The 6hδ level of CH⁶⁺ at R = 1.5 bohr

An electron in ℝ³ has H = −½Δ − 6/r_A − 1/r_B in atomic units, with A and B fixed 1.5 apart. In ξ = (r_A+r_B)/1.5 and η = (r_B−r_A)/1.5, 6hδ has axial angular momentum m = 2, no node in ξ and 3 nodes in η. We enclose the 6hδ eigenvalue E.

Bounds are rounded outwards (lower ones down, upper ones up). Gaps and percentages come from the printed numbers, unless stated otherwise.

At R = 0 the level is the 6h state of charge 7, at −49/72. 3dδ, 4fδ, 5gδ and 6hδ never cross, so at large R they end at −2 (n = 3 on A), −9/8 (n = 4 on A), −18/25 (n = 5 on A) and −1/2 (n = 6 on A), 6hδ with parabolic numbers n₁ = 0, n₂ = 3. The united-atom series −49/72 − (49/38610)R² estimates −0.683411, without proof.

With E = −(8/9)p², 2r_Ar_B(H−E) splits into
X = −∂(ξ²−1)∂ + 4/(ξ²−1) + p²(ξ²−1) − 10.5ξ on ξ > 1 and Y = −∂(1−η²)∂ + 4/(1−η²) + p²(1−η²) − 7.5η on |η| < 1.
Let α be X's lowest eigenvalue, and β Y's fourth. Both grow with p, and they cancel at the p of 6hδ. So any p and λ with α ≥ λ ≥ −β prove E ≥ −(8/9)p², and the reverse inequalities prove the reverse.

For a lower bound take p = 0.885 and λ = −30.5, and put ν = 10.5/2p = 350/59 and x = 1.77(ξ−1). Expand in Laguerre functions, f = x e^(−x/2) Σ cₖLₖ⁽²⁾(x), whose squared norms go as the binomials C(k+2,2). X is the diagonal 3.54(k+3/2) − ν(ν−1) − 10.5, plus D†D with D = x d/dx + x/2 − 291/59, minus 3.54/(x+3.54). D†D is a sum of squares that link neighbouring k. The last term is −1 plus more squares, since f²x/(x+3.54) is the minimum of (f−d)² + xd²/3.54 over a second series d with coefficients dₖ. Dropping the squares that reach k ≥ 3 can only lower X + 30.5. It leaves a diagonal tail ≥ 5.67 and this form, exact in the proof and rounded here:
−4.949c₀² − 4.227c₁² + 12.79c₂² + (3.932c₀ + 3c₁)² + 3(2.932c₁ + 4c₂)² + (c₀ − d₀)² + 3(c₁ − d₁)² + 6(c₂ − d₂)² + 0.8475(d₀ − d₁)² + 3.390(d₁ − d₂)².
Gaussian elimination, here and below on the exact form, gives the pivots 1.85 (d₀), 11.0 (c₀), 6.83 (d₁), 20.0 (c₁), 7.63 (d₂), 2.87 (c₂). Each negative one counts an eigenvalue under λ, and with no negative pivot, α ≥ −30.5.

On series Σ (2l+1)uₗPₗ⁽²⁾(η) of associated Legendre functions, Y − 30.5 has the form Σ C(l+2,4)[(2l+1)(l²+l−38)uₗ² + 7.5(l+3)(uₗ−uₗ₊₁)² + 0.783225(l+3)(l+4)(uₗ−uₗ₊₂)²/(2l+3)]. Dropping the squares that reach l ≥ 9 leaves a tail ≥ 52 and this symmetric 7×7 band matrix:
l | diagonal | to l+1 | to l+2 | pivot
2 | −119.1 | −37.5 | −3.357 | −119
3 | −629.2 | −225 | −18.28 | −617
4 | −1354 | −787.5 | −59.81 | −1273
5 | −22.40 | −2100 | −151.8 | 457
6 | 10854 | −4725 | −329.0 | 1544
7 | 48347 | −9450 | – | 29333
8 | 131159 | – | – | 127256
With 3 negative pivots, β ≥ 30.5 and E ≥ −(8/9)(0.885)² ≥ −0.697.

For an upper bound keep every square, but set the coefficients with k ≥ 3 or l ≥ 9 to zero, which can only raise α and β. At p = 0.86, λ = −30.8 and ν = 525/86, X + 30.8 gives
−6.702c₀² − 9.786c₁² + 1.067c₂² + (4.105c₀ + 3c₁)² + 3(3.105c₁ + 4c₂)² + 6(2.105c₂)² + (c₀ − d₀)² + 3(c₁ − d₁)² + 6(c₂ − d₂)² + 0.8721(d₀ − d₁)² + 3.488(d₁ − d₂)² + 8.721d₂²,
which is about −1.8 at (d₀, c₀, d₁, c₁, d₂, c₂) = (1, 2, −1, −2, 0, 1), so α < −30.8. Y − 30.8 gives Σ C(l+2,4)[(2l+1)(l²+l−38.3)uₗ² + 7.5(l+3)(uₗ−uₗ₊₁)² + 0.7396(l+3)(l+4)(uₗ−uₗ₊₂)²/(2l+3)]:
l | diagonal | to l+1 | to l+2 | pivot
2 | −120.8 | −37.5 | −3.170 | −121
3 | −640.7 | −225 | −17.26 | −629
4 | −1398 | −787.5 | −56.48 | −1318
5 | −147.4 | −2100 | −143.4 | 316
6 | 10559 | −4725 | −310.6 | −2947
7 | 48374 | −9450 | – | 59188
8 | 148474 | – | – | 147182
With 4 negative pivots, β < 30.8 and E < −0.657.

Keeping N Laguerre and L Legendre terms, and tuning p, gives these bounds on E. The spreads are the distances between the two bounds on α, and on β, at the true p.
N | L | α spread | β spread | lower | upper | gap/(−E) | time
0 | 0 | – | – | −1.10 | none | – | 6 ms
2 | 5 | 6 | 0.9 | −0.749 | −0.571 | 26% | 9 ms
3 | 7 | 1 | 0.0009 | −0.692 | −0.667 | 3.7% | 10 ms
4 | 7 | 0.04 | 0.0009 | −0.68360 | −0.68282 | 0.11% | 9 ms
5 | 7 | 1×10⁻⁷ | 0.0009 | −0.683350 | −0.683331 | 0.0028% | 8 ms
5 | 9 | 1×10⁻⁷ | 7×10⁻⁸ | −0.6833322182 | −0.6833322142 | 5.9×10⁻⁷% | 6 ms
The first row, with no squares, solves 6p + 5.25/p − 27.5625/p² = −11. With long cuts but one whole group of squares omitted, the bound is −0.893 without 7.5(1−η) (31% too low), −0.796 without D†D (16% too low), −0.699 without the differences of the dₖ (2.3% too low) and −0.6927 without p²(1−η²) (1.4% too low). The estimate −0.683411 was 0.012% too low.

Uncertified, the eigenfunctions of X and Y for 6hδ have ⟨ξ⟩ = 6.284, ⟨ξ²⟩ = 43.00, ⟨η⟩ = −0.038 and ⟨η²⟩ = 0.432. So ⟨1/r_A⟩ = (4/3)(6.284 − 0.038)/(43.00 − 0.432) = 0.196, ⟨1/r_B⟩ = (4/3)(6.284 + 0.038)/(43.00 − 0.432) = 0.198. Their unrounded values give ⟨−½Δ⟩ = 0.689 and, by the virial theorem, dE/dR = −0.0036.

Stretching CH⁶⁺ in 6hδ, cuts that reach a gap of 0.01% before rounding give:
R | p | N | L | E
0.8 | 0.47 | 5 | 6 | [−0.68143, −0.68136]
1.5 | 0.88 | 5 | 7 | [−0.68335, −0.68333]
2.5 | 1.5 | 5 | 8 | [−0.68779, −0.68777]
4 | 2.4 | 5 | 9 | [−0.69490, −0.69486]
6 | 3.5 | 4 | 11 | [−0.69264, −0.69262]
12 | 6.7 | 4 | 14 | [−0.61584, −0.61581]
At R = 4 the level is below both its limits, so neither −49/72 nor −1/2 bounds it from below.